Necessary and sufficient conditions for the well e^(−r) + r e^(−3r) to bind

In the continuum in three dimensions, H = −∇² − g v(r) (ħ = 1, mass ½), with v(r) = e^(−r) + r e^(−3r). For angular momenta ℓ = 0, 1, 2, 3, 5, 7 and 8, bound the coupling at which the first bound state appears.

Bounds and their coefficients are rounded outwards (lower bounds down, sufficient couplings up). The table of lower bounds and the errors come from the printed numbers.

With t = ln r and λ = ℓ + ½, a sector binds exactly when some w(t), which stands for √r times the radial function, has ∫(w′² + λ²w²) dt < g∫q w² dt, where q = r²v. Hölder's inequality and the sharp Sobolev inequality on the line then require g^p I(p) ≥ C(2λ)^(2p−1), with I(p) = ∫q^p dt and C = p^p Γ(p)²/((p − 1)^(p−1) Γ(2p)) (Glaser–Martin–Grosse–Thirring). p = 1 is Bargmann's condition.

I(1) = ∫ [r e^(−r) + r²e^(−3r)] dr = 1 + 2/27 = 29/27 ≈ 1.07407, so g ≥ 54λ/29
I(5/4) = ∫ r^(3/2) (e^(−r) + r e^(−3r))^(5/4) dr ≈ 0.829094, so g ≥ 2.9955λ^(6/5)
I(3/2) = ∫ r²(e^(−r) + r e^(−3r))^(3/2) dr ≈ 0.654316, so g ≥ 3.3883λ^(4/3)
I(2) = ∫ [r³e^(−2r) + 2r⁴e^(−4r) + r⁵e^(−6r)] dr = 3/8 + 3/64 + 5/1944 = 6601/15552 ≈ 0.424447, so g ≥ 3.5447λ^(3/2)
I(3) = ∫ [r⁵e^(−3r) + 3r⁶e^(−5r) + 3r⁷e^(−7r) + r⁸e^(−9r)] dr = 40/243 + 432/15625 + 2160/823543 + 4480/43046721 ≈ 0.194984, so g ≥ 3.3300λ^(5/3)
I(4) = ∫ [r⁷e^(−4r) + 4r⁸e^(−6r) + 6r⁹e^(−8r) + 4r¹⁰e^(−10r) + r¹¹e^(−12r)] dr ≈ 0.0950853, so g ≥ 3.0900λ^(7/4)
I(6) = ∫ [r¹¹e^(−6r) + 6r¹²e^(−8r) + 15r¹³e^(−10r) + 20r¹⁴e^(−12r) + 15r¹⁵e^(−14r) + 6r¹⁶e^(−16r) + r¹⁷e^(−18r)] dr ≈ 0.0246220, so g ≥ 2.7661λ^(11/6)
p → ∞ is Hardy's bound. q peaks at r ≈ 1.88, where dq/dr = −r(r − 2)e^(−r) − 3r²(r − 1)e^(−3r) vanishes, and q ≤ 0.56293 gives g ≥ 1.7764λ².

The resulting lower bounds on g are:
ℓ | p = 1 | 5/4 | 3/2 | 2 | 3 | 4 | 6 | ∞
0 | 0.931 | 1.303 | 1.3446 | 1.253 | 1.04 | 0.918 | 0.776 | 0.444
1 | 2.79 | 4.87 | 5.81 | 6.51 | 6.545 | 6.28 | 5.81 | 3.99
2 | 4.65 | 8.99 | 11.4 | 14.0 | 15.33 | 15.358 | 14.83 | 11.1
3 | 6.51 | 13.4 | 18.0 | 23.2 | 26.86 | 27.674 | 27.49 | 21.7
5 | 10.2 | 23.1 | 32.8 | 45.7 | 57.0 | 61.0 | 62.979 | 53.7
7 | 13.9 | 33.6 | 49.7 | 72.8 | 95.6 | 105.0 | 111.2 | 99.9
8 | 15.8 | 39.0 | 58.7 | 87.8 | 117 | 130 | 139.8 | 128

As v never rises, the s wave also needs √g ∫√v dr ≥ π/2 (Calogero–Cohn), and ∫√v dr ≈ 2.07745 gives g ≥ 0.57. Martin's s-wave condition is g² ∫v dr ∫r²v dr ≥ 1. Here ∫v dr = 1 + 1/9 = 10/9 ≈ 1.11111 and ∫r²v dr = 2 + 2/27 = 56/27 ≈ 2.07407, so g ≥ 0.65.

Any trial w gives a sufficient coupling, the left side's integral over the right's. Calogero's has a kink at r = R, and the Sobolev optimizers are smooth.
ℓ = 0: √min(r/R, R/r) with R = 1.7 gives 1/0.63583, or 1.58. √sech(ln(r/1.6)) gives (3π/8)/0.870315, or 1.3537.
ℓ = 1: min(r/R, R/r)^(3/2) with R = 1.8 gives 3/0.32499, or 9.24. sech²(3 ln(r/1.7)/4) gives (24/5)/0.715449, or 6.710.
ℓ = 2: min(r/R, R/r)^(5/2) with R = 1.8 gives 5/0.21167, or 23.7. sech³(5 ln(r/1.7)/6) gives (64/7)/0.589737, or 15.504.
ℓ = 3: min(r/R, R/r)^(7/2) with R = 1.8 gives 7/0.15545, or 45.1. sech³(7 ln(r/1.8)/6) gives (64/5)/0.459860, or 27.835.
ℓ = 5: min(r/R, R/r)^(11/2) with R = 1.8 gives 11/0.10080, or 109.2. sech⁵(11 ln(r/1.8)/10) gives (512/21)/0.386081, or 63.150.
ℓ = 7: min(r/R, R/r)^(15/2) with R = 1.8 gives 15/0.074376, or 202. sech⁸(15 ln(r/1.8)/16) gives (98304/2431)/0.359016, or 112.635.
ℓ = 8: min(r/R, R/r)^(17/2) with R = 1.8 gives 17/0.065731, or 259. sech⁸(17 ln(r/1.8)/16) gives (32768/715)/0.320939, or 142.80.

A validated node count gives the true thresholds, and relative errors are measured from the middle of its interval. The table has them for the better upper bound and for the best finite p above. Its last columns share out the latter's loss, unless that is negligible, between the two inequalities, in the true state (uncertified).
ℓ | between | upper bound's error | p | its error | Hölder's share | Sobolev's
0 | 1.35216 and 1.35217 | 0.11% | 3/2 | 0.56% | 85% | 15%
1 | 6.6411 and 6.6412 | 1.0% | 3 | 1.4% | 63% | 37%
2 | 15.4390 and 15.4391 | 0.42% | 4 | 0.52% | 62% | 38%
3 | 27.7731 and 27.7732 | 0.22% | 4 | 0.36% | 61% | 39%
5 | 63.0802 and 63.0803 | 0.11% | 6 | 0.16% | 61% | 39%
7 | 112.5883 and 112.5884 | 0.041% | 6 | 1.2% | 53% | 47%
8 | 142.669 and 142.670 | 0.091% | 6 | 2.0% | 52% | 48%